Choosing moments to bound the energy of a 12-site piece of the triangular lattice in the Hubbard model

The sites, with one orbital each, lie on a triangular grid:

 1   2   3
   4   5       6
 7   8   9  10  11
          12

The 19 nearest-neighbour bonds are 1–2–3, 4–5, 7–8–9–10–11, 1–4, 2–4, 2–5, 3–5, 4–7, 4–8, 5–8, 5–9, 6–10, 6–11, 9–12 and 10–12. The Hamiltonian is H = −t Σ hᵢⱼ + U Σ nᵢ↑nᵢ↓, where hᵢⱼ = Σσ (c†ᵢσ cⱼσ + h.c.) hops along a bond. Here t = 1 and U = 6, so energies are in units of t.

E₀ is the lowest energy of this finite lattice model with 12 electrons. Which of 10 families of constraints raise a lower bound on it most cheaply?

Bounds are rounded outwards (lower ones down, upper ones up). Unless stated otherwise, gaps and percentages come from the printed numbers.

The one-electron levels are −3.710, −2.537, −1.414, −1.112, −0.518, 0.343, 1, 1.123, 1.414, 1.581, 1.716 and 2.114, so 12 free electrons close a shell below a gap of 0.657, at a total of −17.90. With the interaction, the best determinant found, which breaks spin symmetry with |n↑ − n↓| up to 0.94, gives E₀ ≤ −4.303, and a Lanczos vector of spin 0 over 853,776 determinants gives E₀ ≤ −5.933. Their difference, 1.630, serves as the correlation energy.

A ground state makes the matrix ⟨A†B⟩ positive semidefinite for A, B in any list of operators, and has ⟨A†(Σnᵢ − 12)⟩ = 0, so the least ⟨H⟩ under these conditions is a lower bound. The first list has 1, cᵢσ, nᵢ, nᵢ↑nᵢ↓, cᵢ↑cᵢ↓, the spins Sᵢ and their adjoints. Averaging over spin rotations and the symmetry (6↔11) leaves 413 unknown moments, and the bound is −17.308. No state has the optimal moments found. They make site 4 empty, single and double with probabilities p₀ = 0.000, p₁ = 1.000 and p₂ = 0.000, for which Cauchy–Schwarz limits √(⟨h₁₄⟩² + ⟨h₂₄⟩² + ⟨h₄₅⟩² + ⟨h₄₇⟩² + ⟨h₄₈⟩²) to √(8p₁)(√p₀ + √p₂) = 0.00, yet they have √(1.133² + 0.767² + 0.041² + 1.131² + 0.823²) = 1.96.

At site 2 the equations of motion are
  [c₂↑, H] = −c₁↑ − c₃↑ − c₄↑ − c₅↑ + 6n₂↓c₂↑,
  [n₂↓c₂↑, H] = 6n₂↓c₂↑ − (n₂↓c₁↑ − S⁻₂c₁↓ + c†₁↓c₂↑c₂↓) − (n₂↓c₃↑ − S⁻₂c₃↓ + c†₃↓c₂↑c₂↓) − (n₂↓c₄↑ − S⁻₂c₄↓ + c†₄↓c₂↑c₂↓) − (n₂↓c₅↑ − S⁻₂c₅↓ + c†₅↓c₂↑c₂↓).
They suggest some of these 10 candidates, each taken together with adjoints, spin-rotated images and i ↔ j:
- Hubbard operators: nᵢ↓cᵢ↑ on the 12 sites
- bond hops: c†ᵢσ cⱼσ′ on the 19 bonds
- bond pairs: cᵢσ cⱼσ′ on the 19 bonds
- spin-dressed electrons: Sᶻᵢcⱼ↑ + S⁻ᵢcⱼ↓ on the 19 bonds
- charge-dressed electrons: nᵢcⱼ↑ on the 19 bonds
- pair-dressed holes: c†ⱼ↓cᵢ↑cᵢ↓ on the 19 bonds
- exchange operators: Sᵢ·Sⱼ on the 19 bonds
- spin-dressed Hubbard operators: Sᶻᵢ(nⱼ↓ − ½)cⱼ↑ + S⁻ᵢ(nⱼ↑ − ½)cⱼ↓ on the 19 bonds
- two-site density matrices: ρ ⪰ 0 on the 19 bonds
- three-site density matrices: ρ ⪰ 0 on the 34 connected triples

Each round tries every candidate left. The table gives the share of the remaining gap that it closes, and in brackets the moments that it adds. Of those that close at least 2% and a third of the round's largest share, the best per added moment is kept. A row ends when its family is kept, and too large means over 3500 moments. We stop after four rounds. Figures for sets whose bounds aren't printed use unrounded values.

candidate | round 1 | round 2 | round 3 | round 4
Hubbard operators | 76% (167) | 60% (114)
bond hops | 77% (1008) | 62% (973) | 22% (973) | 4% (855)
bond pairs | 56% (491) | 39% (456) | 4% (456) | 0% (409)
spin-dressed electrons | 0% (908) | 24% (855) | 63% (1128)
charge-dressed electrons | 61% (883) | 30% (830) | 18% (1103) | too large
pair-dressed holes | 43% (844) | 3% (809) | 8% (1127) | too large
exchange operators | 0% (459) | 11% (459) | 1% (459) | 0.4% (436)
spin-dressed Hubbard operators | 0% (1004) | 6% (951) | 34% (1128) | too large
two-site density matrices | 44% (53)
three-site density matrices | 79% (2260) | 63% (2207) | 40% (2150) | 20% (1772)

round | added | moments | largest block | seconds for the kept set | E₀ ≥ | gap/correlation energy
1 | two-site density matrices | 466 | 22 | 0.3 | −12.278 | 389%
2 | Hubbard operators | 580 | 22 | 0.4 | −8.489 | 157%
3 | spin-dressed electrons | 1708 | 57 | 2.9 | −6.871 | 58%
4 | three-site density matrices | 3480 | 57 | 22 | −6.679 | 46%

The spin-dressed electrons work together with the two-site density matrices: they raise the bound by under 0.001 in round 1, but by 1.532 in round 2. Once the Hubbard operators are in, the gain from bond hops falls from 3.920 to 0.561. Leaving one family out of the final set multiplies its gap by 1.00 (two-site density matrices), 2.6 (Hubbard operators), 2.1 (spin-dressed electrons) and 1.26 (three-site density matrices).

Here are some uncertified moments of the optima found, beside the symmetry-averaged trial state's. Some spin correlations are left out.

moment | round 1 | round 2 | round 4 | trial state
⟨n₁⟩ | 1.009 | 1.009 | 1.017 | 1.021
⟨n₂⟩ | 0.993 | 0.994 | 0.990 | 0.998
⟨n₃⟩ | 1.010 | 1.008 | 1.018 | 1.022
⟨n₄⟩ | 0.989 | 0.989 | 0.986 | 0.978
⟨n₅⟩ | 0.988 | 0.994 | 0.988 | 0.986
⟨n₁↑n₁↓⟩ | 0.061 | 0.054 | 0.070 | 0.072
⟨n₂↑n₂↓⟩ | 0.053 | 0.077 | 0.088 | 0.095
⟨n₃↑n₃↓⟩ | 0.061 | 0.053 | 0.071 | 0.073
⟨n₄↑n₄↓⟩ | 0.050 | 0.079 | 0.092 | 0.092
⟨n₅↑n₅↓⟩ | 0.050 | 0.081 | 0.096 | 0.098
⟨h₁₂⟩ | 0.918 | 0.785 | 0.726 | 0.642
⟨h₁₄⟩ | 0.929 | 0.764 | 0.724 | 0.704
⟨h₂₃⟩ | 1.008 | 0.779 | 0.742 | 0.640
⟨h₂₄⟩ | 0.735 | 0.590 | 0.543 | 0.549
⟨h₂₅⟩ | 0.704 | 0.589 | 0.548 | 0.543
⟨S₁·S₂⟩ | – | – | −0.258 | −0.193
⟨S₁·S₄⟩ | – | – | −0.264 | −0.244
⟨S₂·S₃⟩ | – | – | −0.272 | −0.192
⟨S₂·S₄⟩ | – | – | −0.085 | −0.101

The mean occupations per one-electron orbital, each rounded on its own, are:

level | round 1 | round 2 | round 4 | trial state
−3.710 | 1.960 | 1.937 | 1.815 | 1.807
−2.537 | 1.956 | 1.847 | 1.737 | 1.700
−1.414 | 1.926 | 1.736 | 1.671 | 1.616
−1.112 | 1.983 | 1.668 | 1.629 | 1.560
−0.518 | 1.953 | 1.472 | 1.502 | 1.447
0.343 | 1.369 | 0.944 | 1.164 | 1.232
1.000 | 0.506 | 0.552 | 0.627 | 0.417
1.123 | 0.175 | 0.509 | 0.548 | 0.537
1.414 | 0.057 | 0.391 | 0.396 | 0.462
1.581 | 0.056 | 0.376 | 0.373 | 0.450
1.716 | 0.032 | 0.329 | 0.314 | 0.443
2.114 | 0.026 | 0.239 | 0.223 | 0.327

With the multipliers checked in interval arithmetic, the families kept give −6.679 ≤ E₀ ≤ −5.933. For other values of U, here is the bracket with the first list and Hubbard operators, and the share of it that one more family closes. Families that would need 1800 moments or more in the original model are left out.

U | −8 | −2 | 1 | 2 | 4 | 8 | 16
E₀ ≤ | −53.511 | −24.919 | −14.952 | −12.394 | −8.436 | −4.513 | −2.332
E₀ ≥ | −55.290 | −25.477 | −15.216 | −13.286 | −10.520 | −7.257 | −4.321
bond hops | 7% | 12% | 28% | 23% | 20% | 21% | 22%
bond pairs | 0% | 0% | 4% | 6% | 4% | 5% | 6%
spin-dressed electrons | 19% | 48% | 77% | 72% | 66% | 68% | 78%
charge-dressed electrons | 54% | 56% | 48% | 33% | 23% | 18% | 16%
pair-dressed holes | 25% | 25% | 19% | 14% | 9% | 6% | 5%
exchange operators | 0% | 0% | 0% | 0% | 0% | 0% | 0%
spin-dressed Hubbard operators | 18% | 24% | 24% | 23% | 23% | 34% | 64%
two-site density matrices | 3% | 5% | 13% | 11% | 6% | 5% | 6%